Lower bounds from spin-reflection positivity for a C₁₂H₁₂ non-Kekulé diradical with one square in the Pariser–Parr–Pople model

The molecule is C₁₂H₁₂, with the SMILES [CH2]C(=C)C=C([CH2])C(=C)C1=CC=C1. Its 12 carbons, numbered in that order, have one π orbital each, and the 12 bonds are 1–2–3, 4–5–6, 7–8, 9–10–11–12, 2–4, 5–7, 7–9 and 9–12. The Hamiltonian is H = −t Σ hᵢⱼ + U Σ nᵢ↑nᵢ↓ + Σ Vᵢⱼ(nᵢ − 1)(nⱼ − 1), where hᵢⱼ = Σσ (c†ᵢσ cⱼσ + h.c.) hops along a bond. Here t = 2.4 eV and U = 11.26 eV. The geometry is idealized as flat, with bonds of 1.4 Å, regular rings, radial bonds from the rings and 120° angles in the chains; 1–2–4–5, 2–4–5–7, 4–5–7–9 and 5–7–9–10 are trans. The last sum has each pair of atoms once. At r Å apart, Vᵢⱼ is Ohno's form U/√(1 + (Ur/14.4)²) rounded to 0.01 eV, which at the shortest distances gives 7.59 eV at 1.40 Å, 6.11 eV at 1.98 Å and 5.25 eV at 2.425 Å.

E(M) is the lowest energy of this finite lattice model with 12 π electrons and Sᶻ = M, that is, with total spin at least M. We certify these energies and the spin gap.

Bounds are rounded outwards (lower ones down, upper ones up), unless marked ≈. Differences and percentages come from the printed numbers.

Atoms 1, 3, 4, 6, 7, 10 and 12 form one sublattice, against five in the other, and we start from half the difference, M = 1. Exchange particles and holes for the down spins, with a sign on one sublattice. A state becomes a 792×792 matrix W, indexed by the occupations a of seven up electrons and b of seven down holes. H acts as L(W) = TW + WT + D∘W, where T is the spinless hopping, ∘ multiplies entries, and D(a, b) = ½Σᵢⱼ Vᵢⱼ(aᵢ − bᵢ)(aⱼ − bⱼ) with Vᵢᵢ = 11.26 eV. Moving one electron from atom 1 to 2 costs D = 11.26 − 7.59 = 3.67 eV. The matrix V has no eigenvalue below 1.70 eV, so the cross term −a·Vb is minus a Gram matrix.

Replacing a Hermitian W by |W| can't raise that term and changes no other, so some lowest state has W₀ ⪰ 0 (Lieb). If W ≻ 0 and L(W) ⪰ eW, then E(1) tr(W₀W) = tr(W₀L(W)) ≥ e tr(W₀W). This matrix form of Barta's bound needs only 792×792 factorizations for 627,264 amplitudes. The Hückel levels are ±5.543, ±4.643, ±3.606, ±1.958 and 0 (four times) eV. W = 1 has L(W) = 2T, so the lowest seven give e ≈ 2×(−15.750) = −31.500 eV. The best determinant found gives −21.74175 eV and a converged Lanczos vector −22.79508 eV. Errors below are measured from the latter, as shares of the correlation energy between the two, 1.05333 eV.

The matrix exp(−βT) is a projected spin-density-wave state, and multiplying its entries by exp(−gD), a Jastrow factor, keeps it positive (β and g are in 1/eV). With tr W² = 1 and δ = 10⁻⁷ added to the diagonal, the largest e and the Rayleigh quotient bracket E(1) (a dash is below −100):

β | g = 0 | g = 0.02 | g = 0.05 | g = 0.07 | g = 0.1
0.3 | [−36, −21.0] | [−25.6, −20.8] | [−24.5, −20.2] | [−24.7, −19.7] | [−25.2, −18.9]
0.5 | [–, −21.7] | [−73, −22.01] | [−26.9, −22.13] | [−23.75, −22.03] | [−24.3, −21.6]
0.7 | [–, −21.4] | [–, −21.94] | [−38, −22.37] | [−26.0, −22.46] | [−24.4, −22.32]
1.5 | [–, −20.6] | [–, −21.4] | [−62, −22.13] | [−44, −22.40] | [−34, −22.51]
3 | [–, −20.4] | [–, −21.2] | [−77, −22.01] | [−63, −22.31] | [−52, −22.46]
10 | [–, −20.4] | [–, −21.2] | [–, −22.01] | [–, −22.30] | [–, −22.45]

The best lower bound here, at β = 0.5 and g = 0.07, errs by 91%, and the best upper bound, at β = 1.5 and g = 0.1, by 27%. The latter state's own lower bound is worse than that of W = 1. Lanczos vectors grown from W = 1 needn't be positive, so δ is tuned for their lower bounds.

steps | least eigenvalue of W | δ | E(1) ≥ | error | E(1) ≤ | error
4 | −0.02 | 0.03 | −25.81 | 286% | −19.111 | 350%
8 | −0.006 | 0.03 | −24.10 | 124% | −22.380 | 39%
12 | −0.008 | 0.1 | −26.15 | 319% | −22.665 | 12%
16 | −0.002 | 0.03 | −26.77 | 377% | −22.697 | 9.3%
24 | −0.004 | 0.03 | −28.24 | 517% | −22.783 | 1.1%
32 | −0.001 | 0.01 | −27.87 | 482% | −22.79426 | 0.078%
48 | −4×10⁻⁵ | 0.001 | −24.95 | 205% | −22.79503 | 0.0047%

After 157 Lanczos steps, W's eigenvalues begin 0.710, 0.593, 0.149, 0.141 and 0.122, and 12 of the 792 are below 10⁻⁷. With δ = 10⁻⁹ it proves −22.79510 ≤ E(1) ≤ −22.79508 eV, in 18 s. Other sectors go the same way.

M | size of W | free electrons | E(M) ≥ | E(M) ≤ | E(M) − E(M − 1)
0 | 924 | −31.500 | −22.7951 | −22.7950 | –
1 | 792 | −31.500 | −22.7951 | −22.7950 | [−0.0001, 0.0001]
2 | 495 | −31.500 | −22.4752 | −22.4751 | [0.3198, 0.3200]
3 | 220 | −27.584 | −19.7174 | −19.7173 | [2.7577, 2.7579]
4 | 66 | −20.372 | −14.2313 | −14.2312 | [5.4860, 5.4862]
5 | 12 | −11.086 | −7.6628 | −7.6627 | [6.5684, 6.5686]
6 | 1 | 0.000 | 0.0000 | 0.0000 | [7.6627, 7.6628]

So E(1) belongs to a triplet, no state lies more than 0.0001 eV below it, and the lowest state of higher spin is 0.3198 to 0.3200 eV above it, against 0.000 eV for free electrons.